A quadrilateral in the magnetic field B = 1.5

The vertices are (0, 0), (4, 1), (5, 4) and (0, 4). Bound the lowest eigenvalue λ₁ of the continuum (−i∇ − A)², with curl A = B and hard walls.

Bounds, including that on |A|, are rounded outwards (lower ones down, upper ones up). Percentages come from the printed bounds.

The flux is 1.5×15.5/2π = 3.70 quanta. Take A = B(0.1x − 0.7y + 1.4, 0.3x − 0.1y − 0.1).

corner | A/B | squared
(0, 0) | (1.4, −0.1) | 1.97
(4, 1) | (1.1, 1) | 2.21
(5, 4) | (−0.9, 1) | 1.81
(0, 4) | (−1.4, −0.5) | 2.21

So |A| ≤ 1.49B, and by the triangle inequality no √λₙ moves faster than 1.49 per unit of B. If the bound so carried for level n exceeds Ritz value n − 1, Lehmann–Goerisch restores tight lower bounds below n. Each step thus spends at least one level. At B = 0, where Lehmann–Goerisch starts the chain from Liu's bound on a higher level, 1.3518 ≤ λ₁ ≤ 1.3519. Each row carries one bound to the next field, checks it against the Ritz value below it, and encloses λ₁ there.

at the old B | new B | carried bound | Ritz | λ₁
λ₂₆ ≥ 26.28 | 0.01 | (√26.28 − 0.0149)² ≥ 26.12 | λ₂₅ ≤ 25.08 | 1.351 to 1.352
λ₂₅ ≥ 24.79 | 0.08 | (√24.79 − 0.1043)² ≥ 23.76 | λ₂₄ ≤ 23.55 | 1.353 to 1.354
λ₂₃ ≥ 22.99 | 0.09 | (√22.99 − 0.0149)² ≥ 22.84 | λ₂₂ ≤ 22.55 | 1.353 to 1.354
λ₂₂ ≥ 22.36 | 0.15 | (√22.36 − 0.0894)² ≥ 21.52 | λ₂₁ ≤ 21.28 | 1.357 to 1.358
λ₂₁ ≥ 21.09 | 0.23 | (√21.09 − 0.1192)² ≥ 20.00 | λ₂₀ ≤ 19.93 | 1.364 to 1.365
λ₂₀ ≥ 19.79 | 0.25 | (√19.79 − 0.0298)² ≥ 19.52 | λ₁₉ ≤ 19.29 | 1.366 to 1.367
λ₁₉ ≥ 19.17 | 0.28 | (√19.17 − 0.0447)² ≥ 18.78 | λ₁₈ ≤ 18.62 | 1.370 to 1.371
λ₁₈ ≥ 18.50 | 0.31 | (√18.50 − 0.0447)² ≥ 18.11 | λ₁₇ ≤ 17.94 | 1.374 to 1.375
λ₁₇ ≥ 17.86 | 0.41 | (√17.86 − 0.149)² ≥ 16.62 | λ₁₆ ≤ 16.49 | 1.390 to 1.391
λ₁₆ ≥ 16.41 | 0.44 | (√16.41 − 0.0447)² ≥ 16.04 | λ₁₅ ≤ 15.93 | 1.396 to 1.397
λ₁₅ ≥ 15.89 | 0.57 | (√15.89 − 0.1937)² ≥ 14.38 | λ₁₄ ≤ 14.33 | 1.426 to 1.427
λ₁₄ ≥ 14.25 | 0.61 | (√14.25 − 0.0596)² ≥ 13.80 | λ₁₃ ≤ 13.71 | 1.437 to 1.438
λ₁₃ ≥ 13.67 | 0.64 | (√13.67 − 0.0447)² ≥ 13.34 | λ₁₂ ≤ 13.24 | 1.446 to 1.447
λ₁₂ ≥ 13.20 | 0.73 | (√13.20 − 0.1341)² ≥ 12.24 | λ₁₁ ≤ 12.11 | 1.474 to 1.475
λ₁₁ ≥ 12.08 | 0.84 | (√12.08 − 0.1639)² ≥ 10.96 | λ₁₀ ≤ 10.83 | 1.513 to 1.514
λ₁₀ ≥ 10.81 | 0.94 | (√10.81 − 0.149)² ≥ 9.852 | λ₉ ≤ 9.784 | 1.553 to 1.554
λ₉ ≥ 9.759 | 1.01 | (√9.759 − 0.1043)² ≥ 9.118 | λ₈ ≤ 9.050 | 1.583 to 1.584
λ₈ ≥ 9.042 | 1.08 | (√9.042 − 0.1043)² ≥ 8.425 | λ₇ ≤ 8.325 | 1.615 to 1.616
λ₇ ≥ 8.320 | 1.25 | (√8.320 − 0.2533)² ≥ 6.922 | λ₆ ≤ 6.865 | 1.701 to 1.702
λ₆ ≥ 6.853 | 1.36 | (√6.853 − 0.1639)² ≥ 6.021 | λ₅ ≤ 5.936 | 1.763 to 1.764
λ₅ ≥ 5.934 | 1.46 | (√5.934 − 0.149)² ≥ 5.230 | λ₄ ≤ 5.176 | 1.822 to 1.823
λ₄ ≥ 5.171 | 1.5 | (√5.171 − 0.0596)² ≥ 4.903 | λ₃ ≤ 3.799 | 1.84706 to 1.84707

After 22 steps with 661 quintic functions (5.1 s), 1.84706 ≤ λ₁ ≤ 1.84707, a width of 0.0020% of the magnetic shift, which is about 1.84707 − 1.3518 = 0.49527. Also 2.610 ≤ λ₂ ≤ 2.611 and 3.798 ≤ λ₃ ≤ 3.799. The Landau bound λ₁ ≥ B reaches 81% of λ₁, and the diamagnetic bound, which is the field-free 1.3518, reaches 73%. Uncertified, the field-free state has the position covariance C ≈ [0.636, 0.064; 0.064, 0.397], so its shift B² det C/tr C ≈ 0.541 in the best linear gauge is 1.09 times the true one.